Lattice gas on a chain with the infinite-range repulsion 216/r³, altered at short range

Each site of an infinite chain holds at most one classical particle, and every pair at distance r costs V(r) = 216/r³, except that V(1) = 27 and V(3) = 27. Bound the least energy per site, E₀, over all configurations of density θ = 1/5, 2/9, 5/11 or 1/2.

Bounds, including those on the terms of a sum, are rounded outwards (lower ones down, upper ones up). Gaps come from the printed bounds.

Number the particles along the chain. The distance from one to its k-th successor is an integer with mean k/θ. If a potential U is convex, Jensen's inequality says that it costs least when that distance takes only the two nearest integers. Summing over k gives Hubbard's lower bound.

Here V = 27, 27, 27, 27/8, 1.728, 1, … is not convex, as its second difference is −189/8 at r = 3. The greatest convex U below V differs from it in U(2) = 153/8 and U(3) = 45/4.

Another bound treats distances below R exactly, by a linear program over the frequencies of R-site windows. The positive tail can be dropped, or kept as a convex potential by extending it linearly inwards. For R = 4 the extension is 8.316, 6.669 and 5.022 at r = 1, 2 and 3, which leaves 18.684, 20.331 and 21.978 for the windows. Hubbard's bound on the convex part is then added to theirs.

At θ = 1/5, k = 1 costs at least U(5) = 1.728 per particle. Each further step in k adds 5 to the distances, and all those terms add at least 0.34915. The sum, times θ, gives E₀ ≥ 0.41543. Particles at ⌊k/θ⌋ repeat 10000 and have just these distances, at all of which U = V, so they are a ground state, and the same series, rounded up, gives E₀ ≤ 0.41544.

At θ = 2/9, k = 1 to 2 cost at least (U(4) + U(5))/2 = 2.5515 and U(9) ≥ 0.296296 per particle. Each further 2 in k adds 9 to the distances, and all those terms add at least 0.183450. The sum, times θ, gives E₀ ≥ 0.67361. Particles at ⌊k/θ⌋ repeat 100010000 and have just these distances, at all of which U = V, so they are a ground state, and the same series, rounded up, gives E₀ ≤ 0.67362.

At θ = 5/11, k = 1 to 5 cost at least (4U(2) + U(3))/5 = 17.55, (3U(4) + 2U(5))/5 = 2.7162, (2U(6) + 3U(7))/5 ≥ 0.77784, (U(8) + 4U(9))/5 ≥ 0.32141 and U(11) ≥ 0.16228 per particle. Each further 5 in k adds 11 to the distances, and all those terms add at least 0.33376. The sum, times θ, gives E₀ ≥ 9.937. The most even pattern, 10101010100 repeated, has E ≤ 14.233. Repeating 11100011000 does better, with E ≤ 11.855. So Hubbard's bound leaves a gap of 16% of that energy. The table gives the lower bounds from windows, with their gaps.

R | tail dropped | tail kept
4 | 9.818 (17%) | 11.785 (0.59%)
6 | 11.060 (6.7%) | 11.785 (0.59%)
8 | 11.538 (2.7%) | 11.837 (0.15%)
10 | 11.565 (2.4%) | 11.849 (0.051%)

So 11.849 ≤ E₀ ≤ 11.855.

At θ = 1/2, k = 1 costs at least U(2) = 19.125 per particle. Each further step in k adds 2 to the distances, and all those terms add at least 5.455. The sum, times θ, gives E₀ ≥ 12.290. The most even pattern, 10 repeated, has E ≤ 16.228. Repeating 111000 does better, with E ≤ 15.735. So Hubbard's bound leaves a gap of 22%.

R | tail dropped | tail kept
4 | 13.500 (14%) | 15.678 (0.36%)
6 | 14.638 (7.0%) | 15.678 (0.36%)
8 | 15.348 (2.5%) | 15.706 (0.18%)
10 | 15.418 (2.0%) | 15.730 (0.032%)

So 15.730 ≤ E₀ ≤ 15.735.

The linear programs took 0.3 s.